The one-dimensional exponential model of [Li–H–He]²⁺

Four electrons on a continuous line repel by w(r) = exp(−r/3), in atomic units. Fixed nuclei of charges 3, 1 and 2 at x = −4, 0 and 4 attract each with v(x) = −3 exp(−|x + 4|/3) − exp(−|x|/3) − 2 exp(−|x − 4|/3). E is the lowest singlet, and E′ the lowest triplet. Nuclear repulsion is not included.

Bounds, including those on v, orbital energies and Onsager's cost, are rounded outwards (lower ones down, upper ones up). Gaps and the percentage recovered come from the printed numbers.

Cutting the line at ±12 with Neumann conditions can only lower E, and v ≥ −0.237 outside. With one, two, three or four electrons out there, their repulsion dropped and the rest bounded as below, the energy is at least −6.469 − 0.237 = −6.706, −4.676 − 2 × 0.237 = −5.150, −2.702 − 3 × 0.237 = −3.413 or −4 × 0.237 = −0.948. So a lower bound for |x| < 12 holds on the whole line, up to −6.706.

At the nuclei, v(−4) = −3 − exp(−4/3) − 2 exp(−8/3) = −3.403, v(0) = −3 exp(−4/3) − 1 − 2 exp(−4/3) = −2.318 and v(4) = −3 exp(−8/3) − exp(−4/3) − 2 = −2.472. Inside the cuts, orbitals 1 to 6 have energies of at least −2.702, −2.114, −1.989, −1.797, −1.494, −1.246. Dropping w gives E ≥ −2 × 2.702 − 2 × 2.114 = −9.632.

Onsager: w is positive definite, so the four electrons with countercharges 1.6, 0.8 and 1.1 at −4, 0 and 4 have energy ≥ 0, self-terms included. In place of their repulsion, v becomes −1.4 exp(−|x + 4|/3) − 0.2 exp(−|x|/3) − 0.9 exp(−|x − 4|/3), at a cost of ½(4 + 1.6² + 0.8² + 1.1²)w(0) + 2.16w(4) + 1.76w(8) ≤ 4.897. The new levels inside the cuts give E ≥ −2 × 1.100 − 2 × 0.783 − 4.897 = −8.663, recovering 49% of w's effect (about 1.98).

A preliminary trial state gives E ≤ −7.64. Bazley's inequality w ≥ P[P(w + c)⁻¹P]⁻¹P − c holds for any projection P and shift c > 0. If P keeps the orbital products with energy under the cutoff −7.64 + 6c, all others stay at or above −7.64, and a finite matrix gives the bound. Projected singly, the pairs in the orbitals (1,1,2,2), even or odd under exchange, would trade means for harmonic means:
pair | number | ⟨w⟩ | 1/⟨1/(w + 0.02)⟩ − 0.02
(1,1) even | 1 | 0.756 | 0.713
(1,2) odd | 3 | 0.412 − 0.038 ≈ 0.374 | 0.282
(1,2) even | 1 | 0.412 + 0.038 ≈ 0.450 | 0.306
(2,2) even | 1 | 0.541 | 0.379
First order is about −9.632 + 0.756 + 3 × 0.374 + 0.450 + 0.541 ≈ −6.763. The cutoff −7.52 keeps 82 singlets and gives −7.664. The best trial state's main configurations in the first eight orbitals have these uncertified weights.
orbitals | energy | in that matrix's lowest state | in the best trial state
(1,1,2,3) | −2 × 2.702 − 2.114 − 1.989 = −9.507 | 0.5814 | 0.5816
(1,1,3,3) | −2 × 2.702 − 2 × 1.989 = −9.382 | 0.1846 | 0.1802
(1,1,2,2) | −2 × 2.702 − 2 × 2.114 = −9.632 | 0.1099 | 0.1105
(1,1,2,4) | −2 × 2.702 − 2.114 − 1.797 = −9.315 | 0.0386 | 0.0380
(1,1,2,5) | −2 × 2.702 − 2.114 − 1.494 = −9.012 | 0.0145 | 0.0141
(1,1,4,4) | −2 × 2.702 − 2 × 1.797 = −8.998 | 0.0123 | 0.0128
(1,1,2,6) | −2 × 2.702 − 2.114 − 1.246 = −8.764 | 0.0092 | 0.0091
all others | – | 0.0495 | 0.0537

Rayleigh–Ritz with walls at ±12 gives upper bounds, and gaps are relative to w's effect, 1.98.
c | cutoff | Neumann states | lower | upper | gap | time
0.02 | −7.52 | 82 | −7.664 | −7.649 | 0.76% | 60 ms
0.15 | −6.74 | 218 | −7.6570 | −7.6511 | 0.30% | 0.13 s
0.3 | −5.84 | 554 | −7.6547 | −7.6518 | 0.15% | 0.28 s
0.5 | −4.64 | 1482 | −7.6536 | −7.6521 | 0.076% | 1.3 s
At the fixed cutoff −5.84, c = 0.015 gives −7.6563, c = 0.15 gives −7.6553, c = 0.3 gives −7.6547 and c = 0.33 gives only the omitted states' −5.84 − 6 × 0.33 = −7.82. Altogether −7.6536 ≤ E ≤ −7.6521.

The same method encloses the other state.
state | bound without w (inside the cuts) | main orbitals and weight | lower | upper | minus E
lowest triplet | −9.507 | (1,1,2,3), 61% | −7.5915 | −7.5889 | [0.0606, 0.0647]

Moving the three nuclei gives:
spacings | nuclear repulsion | that plus E | E′ − E
3, 3 | 5w(3) + 6w(6) = 2.6514 | [−5.8886, −5.8858] | [0.1494, 0.1547]
3.5, 3.5 | 5w(3.5) + 6w(7) = 2.1388 | [−5.9103, −5.9074] | [0.0950, 0.1003]
4, 4 | 5w(4) + 6w(8) = 1.73489 | [−5.9188, −5.9172] | [0.0606, 0.0647]
4.5, 4.5 | 5w(4.5) + 6w(9) = 1.4144 | [−5.9234, −5.9203] | [0.0373, 0.0448]
5.5, 5.5 | 5w(5.5) + 6w(11) = 0.9528 | [−5.9237, −5.9184] | [0.0143, 0.0245]